TM gap above band 5 of a centred rectangular photonic crystal of round rods, with plane group c2mm

Light in the plane of an infinite crystal obeys −∇²E = (2πν)² εE, for the field perpendicular to the plane, where ν is 1 over the vacuum wavelength. The cell is spanned by perpendicular vectors of lengths 1 and 1.5, with the extra translation (1/2, 1/2). With centres in fractional coordinates, ε = 6 in discs of radius 0.06 centred at (0.15, 0.15), (0.15, 0.85), (0.35, 0.35) and (0.35, 0.65); ε = 6 in discs of radius 0.03 centred at (0.15, 1/2) and (0.35, 0); and ε = 1 elsewhere. Bound max ν₅(k) and min ν₆(k) over the Brillouin zone.

Bounds, including that on |k|, are rounded outwards (lower ones down, upper ones up). So are the percentages that bound gap/midgap, which come from the printed bounds on ν.

Wave vectors are listed in the reciprocal basis, so exp(2πi G·r) is periodic for integers G = (h, j) with h + j even, and |G|² = h² + (4/9)j². The discs fill f = 8×π×0.06²/1.5 ≈ 0.06032 and 4×π×0.03²/1.5 ≈ 0.007540 of the cell. So ε has mean 1.339 and Fourier coefficients 5 × Σ f F S, where F = 2J₁(x)/x at x = 2π|G| × radius, and S is the mean of exp(−2πi G·r) over the centres. These are the first few, with each entry calculated from unrounded values:

G | G² | x | F | S | coefficient
(1, 1) | 13/9 | 0.45, 0.23 | 0.975, 0.994 | 0.345, −0.588 | 0.080
(0, 2) | 16/9 | 0.50, 0.25 | 0.969, 0.992 | −0.309, 1 | −0.053
(2, 0) | 4 | 0.75, 0.38 | 0.931, 0.982 | −0.309, −0.309 | −0.098
(1, 3) | 5 | 0.84, 0.42 | 0.914, 0.978 | −0.559, −0.588 | −0.176
(2, 2) | 52/9 | 0.91, 0.45 | 0.901, 0.975 | 0.095, −0.309 | 0.015
(0, 4) | 64/9 | 1.01, 0.50 | 0.879, 0.969 | −0.809, 1 | −0.178
(3, 1) | 85/9 | 1.16, 0.58 | 0.841, 0.959 | −0.559, 0.951 | −0.107

Write [g] for a function's matrix in the kept plane waves. Ritz's method, with [ε], gives upper bounds. By Cauchy–Schwarz, multiplication by a positive g is at least the operator that is [1/g]⁻¹ on those waves and 0 on the rest. Apply that to g = c − ε, with a constant c > 6. The omitted waves then decouple and see ε = c. So replacing [ε] by c − [1/g]⁻¹ gives lower bounds, so long as each omitted wave has |k + G|² ≥ cν².

Symmetry and time reversal leave 1/4 of the zone, a quadrilateral with corners Γ = (0, 0), (0, 1), (13/18, 0) and (5/18, 1). There |k| ≤ 0.7223, so c = (least omitted |G| − 0.7223)²/1.5², rounded down, serves up to ν = 1.5. Where a coarse search puts the edges:

waves | next G² | c | ν₅ at (13/36, 0) | ν₆ at (0, 1/4) | time
17 | 64/9 | 1.68 | ≤ 1.223, no lower bound | ≤ 1.240, no lower bound | 3 ms
43 | 20 | 6.24 | [0.882, 1.189] | [0.981, 1.235] | 6 ms
133 | 541/9 | 21.9 | [1.148, 1.166] | [1.2275, 1.2319] | 27 ms
347 | 149 | 58.6 | [1.1595, 1.1630] | [1.23031, 1.23098] | 0.2 s

With 347 waves, the symmetry points and corners have:

k | vacuum ν² | ν₅ | ν₆
Γ | 0, 13/9 (×4), 16/9 (×2) | [1.049, 1.053] | [1.239, 1.240]
(1/2, 1/2) | 13/36 (×2), 5/4 (×2), 85/36 (×2) | [1.155, 1.159] | [1.262, 1.265]
(0, 1) | 4/9 (×2), 1 (×2), 25/9 (×4) | [1.120, 1.125] | [1.405, 1.409]
(13/18, 0) | 0.52 (×3), 1.63, 2.30 (×2) | [1.091, 1.096] | [1.345, 1.350]

The quadratic form is convex in k. So on a triangle, the top Ritz value in the centre's five lowest states is greatest at a corner, and bounds ν₅ from above. Five triangles give ν₅ ≤ 1.2134, as the worst cell keeps the better bound that the same test gave on a larger cell, from which it was cut:

corners | its ν there | bound kept from a larger cell
Γ, (0, 1), (5/18, 1) | 1.1506, 1.1665, 1.1405 | –
Γ, (13/36, 0), (1/2, 1/2) | 1.1112, 1.1860, 1.2015 | –
Γ, (1/2, 1/2), (5/36, 1/2) | 1.1250, 1.2164, 1.0602 | 1.2134 on Γ, (1/2, 1/2), (5/18, 1)
(5/36, 1/2), (1/2, 1/2), (5/18, 1) | 1.0649, 1.2095, 1.1406 | –
(13/36, 0), (13/18, 0), (1/2, 1/2) | 1.2087, 1.1231, 1.1785 | –

For ν₆, take the lower-bound form, replace it by its tangent in k at the centre, and add a large penalty, of rank five, on its own five lowest states there. The least eigenvalue is then at most ν₆², and concave in k, so it's least at a corner. Five triangles give ν₆ ≥ 1.0958:

corners | its ν there
Γ, (0, 1), (5/36, 1/2) | 1.1119, 1.3489, 1.2821
Γ, (1/2, 1/2), (5/36, 1/2) | 1.1180, 1.2120, 1.2747
Γ, (13/18, 0), (1/2, 1/2) | 1.0958, 1.2057, 1.2281
(5/36, 1/2), (0, 1), (5/18, 1) | 1.2640, 1.3874, 1.3310
(5/36, 1/2), (1/2, 1/2), (5/18, 1) | 1.2751, 1.2152, 1.3069

Now bisect the worst cell repeatedly, each half keeping its parent's bound if that is better.

triangles | max ν₅ ≤ | min ν₆ ≥ | gap/midgap ≥ | time
2 + 2 | 1.3555 | 1.0545 | not proved | 0.1 s
5 + 5 | 1.2134 | 1.0958 | not proved | 0.4 s
20 + 20 | 1.1775 | 1.2222 | 3.7% | 1.6 s
80 + 80 | 1.1676 | 1.2254 | 4.8% | 7.5 s

So 1.1676 < ν < 1.2254 has no TM mode. Conversely ν₅ ≥ 1.1638 at (13/32, 0) and ν₆ ≤ 1.2262 at (0, 5/32), which encloses both edges and limits the ratio to 5.3%. Before rounding, the cutoff's uncertainty in those two levels makes up 92% of the enclosures' combined width. Those two Ritz states hold 58% and 5.1% of their electric energy where ε = 6.

TE modes fill this gap: band 5 runs from below 1.153 at Γ to above 1.499 at (0, 1).

With 149 waves and other sizes:

radius | max ν₅ | min ν₆
0.045, 0.015 | [1.265, 1.302] | [1.238, 1.242]
0.055, 0.025 | [1.181, 1.212] | [1.228, 1.234]
0.065, 0.035 | [1.103, 1.130] | [1.209, 1.234]
0.075, 0.045 | [1.032, 1.057] | [1.135, 1.161]